Temple's bound by hand for the lowest S level of charges −1, −1, +4 with masses 8, 1, 20

Particles 1, 2 and 3 have charges −1, −1, +4 and masses 8, 1, 20, and move in continuous space. With ħ = 1,
H = p₁²/16 + p₂²/2 + p₃²/40 − 4/r₁ − 4/r₂ + 1/r₁₂,
where r₁ and r₂ are measured from particle 3 and p₃ = −p₁ − p₂.
The S sector has L = 0 and even parity. Its continuum starts at E∞ = −320/7, the 1s energy of the pair (1, 3), whose reduced mass is 40/7. Enclose its lowest level E₁ with a single exponential, relative to the binding energy B = E∞ − E₁.

Bounds are rounded outwards (lower ones down, upper ones up). Gaps and the final percentages come from the printed numbers.

Removing the recoil. Particle 3's kinetic energy and a share of particle 1's attraction form a hydrogenic problem, so p₃²/40 − 1.14/r₁ ≥ −20 × 1.14²/2. That leaves an atom with a fixed centre:
H ≥ H′ = p₁²/16 + p₂²/2 − 2.86/r₁ − 4/r₂ + 1/r₁₂ − 12.996

The next level. Removing the positive term 1/r₁₂ lowers the first levels to −53.7144 (1s1s), −47.7144 (1s2s) and −46.6032… (1s3s). On 1s1s and 1s2s, r₁₂ has the matrix D ≈ [0.3824, −0.1382; −0.1382, 1.502], and by Cauchy–Schwarz 1/r₁₂ is at least the operator that is D⁻¹ on them and 0 elsewhere (Bazley's projection). Adding D⁻¹ to their energies gives [−51.0094, 0.2489; 0.2489, −47.0257], with eigenvalues −51.025 and −47.010. 1s3s and the higher states stay put, so, rounding down, E₂ ≥ −47.02. With no level in between, (H − E₁)(H + 47.02) ≥ 0, which is Temple's E₁ ≥ ⟨H⟩ − σ²/(−47.02 − ⟨H⟩) for a state with ⟨H⟩ < −47.02 and variance σ².

An uncorrelated function. Take φ = exp(−22.9r₁ − 3r₂), with θᵢ the angle at particle i:
Hφ/φ ≈ −50.611 + 0.0075/r₁ − 0.85/r₂ + 1/r₁₂ − 3.435 cos θ₃.
Here ⟨1/r₁⟩ = 22.9, ⟨1/r₂⟩ = 3, ⟨1/r₁₂⟩ ≈ 2.924 and ⟨cos θ₃⟩ = 0, so ⟨H⟩ ≈ −50.611 + 0.172 − 2.550 + 2.924 = −50.065, which rounds up to −50.06. Also ⟨1/r₁₂²⟩ ≈ 16.31, ⟨1/r₁²⟩ = 1048.82, ⟨1/(r₁r₁₂)⟩ ≈ 67.78, ⟨1/r₂²⟩ = 18, ⟨1/(r₂r₁₂)⟩ ≈ 14.99, ⟨cos² θ₃⟩ = 1/3 and ⟨cos θ₃/r₁₂⟩ ≈ 0.2717. The covariances of 1/r₁, 1/r₂, 1/r₁₂ and cos θ₃ are
[524, 0, 0.820, 0; 0, 9.00, 6.22, 0; 0.820, 6.22, 7.76, 0.272; 0, 0, 0.272, 0.333].
Weighted by the coefficients in Hφ/φ, the diagonal gives 0.03 + 6.50 + 7.76 + 3.93 and the cross terms −12.43, so σ² ≈ 5.79. Subtracting 5.79/3.04 gives −51.97 ≤ E₁ ≤ −50.06.

A correlated function. Take φ = exp(−22.9r₁ − 2.8r₂ − 0.05r₁₂):
Hφ/φ ≈ −50.003 + 0.0075/r₁ − 1.06/r₂ + 1.05625/r₁₂ − 0.1431 cos θ₁ − 0.14 cos θ₂ − 3.206 cos θ₃.
Here ⟨1/r₁⟩ ≈ 22.91, ⟨1/r₂⟩ ≈ 2.849, ⟨1/r₁₂⟩ ≈ 2.785, ⟨cos θ₁⟩ ≈ 0.1194, ⟨cos θ₂⟩ ≈ 0.9769 and ⟨cos θ₃⟩ ≈ 0.002133, so ⟨H⟩ ≈ −50.003 + 0.172 − 3.020 + 2.942 − 0.017 − 0.137 − 0.007 = −50.07. The covariances of 1/r₁, 1/r₂, 1/r₁₂, cos θ₁, cos θ₂ and cos θ₃ are
[525, 0.0125, 0.699, −0.896, 0.250, −0.0160; 0.0125, 8.10, 5.71, 0.250, −0.131, −2.85e-4; 0.699, 5.71, 7.09, −0.0146, −0.119, 0.250; −0.896, 0.250, −0.0146, 0.330, −0.00522, −0.320; 0.250, −0.131, −0.119, −0.00522, 0.00676, −0.00570; −0.0160, −2.85e-4, 0.250, −0.320, −0.00570, 0.333].
Weighted by the coefficients in Hφ/φ, the diagonal gives 0.03 + 9.10 + 7.91 + 0.007 + 0.0001 + 3.42 and the cross terms −14.69, so σ² ≈ 5.78. Subtracting 5.78/3.05 gives −51.97 ≤ E₁ ≤ −50.07.

For scale, a separate calculation with 111 Hylleraas terms gives −50.10787 ≤ E₁ ≤ −50.10751, whose upper end gives B ≈ 4.39. These are several choices of exp(−αr₁ − βr₂ + γr₁₂), some tuned on a coarse grid:
choice | α, β, γ | E₁ ≤ | σ² | E₁ ≥ | gap/B
hydrogenic | 160/7, 3.8095…, 0 | −49.66819 | 14.67576 | −55.21 | 1.3
tuned for ⟨H⟩ at γ = 0 | 22.9, 3, 0 | −50.06 | 5.79 | −51.97 | 0.44
tuned for Temple at γ = 0 | 22.9, 3, 0 | −50.06 | 5.79 | −51.97 | 0.44
tuned for ⟨H⟩ | 22.7, 2.6, −0.35 | −50.08 | 7.41 | −52.51 | 0.55
tuned for Temple | 22.9, 2.8, −0.05 | −50.07 | 5.78 | −51.97 | 0.43
exact cusps | 160/7, 3.8095…, 8/9 | −49.89 | 15.555 | −55.31 | 1.2

One more term, ψ = (1 + t f) exp(−22.9r₁ − 2.8r₂ − 0.05r₁₂), with t chosen for the lower bound:
f | t | E₁ ≤ | σ² | E₁ ≥ | gap/B
r₁₂² | −0.21 | −50.06 | 5.34 | −51.82 | 0.40
r₁r₂ cos θ₃ | 0.9 | −50.09 | 3.95 | −51.38 | 0.29
r₂² | 1.4 | −49.45 | 4.61 | −51.35 | 0.43
The table leaves out f = r₁₂, (r₁ − r₂)², r₁r₂, r₁, r₂ and (r₁₂ − r₂), each of which removes under 3% of the lower bound's error. For f = r₂², in Lehmann's form, E₁ ≥ −47.02 + ‖(H + 47.02)ψ‖²/⟨ψ|H + 47.02|ψ⟩ ≈ −47.02 − (15.08 + 6.900t + 1.925t²)/(3.050 + 2.196t + 0.2365t²), which at t = 1.4 is at least −51.35.

Measured from −50.10751, that function's upper bound is 15% of B higher and its lower bound 28% lower, against 82% without repulsion. Bazley's small matrix itself gives E₁ ≥ −51.03, which is 21% lower, and so beats every Temple bound from these one- and two-term functions.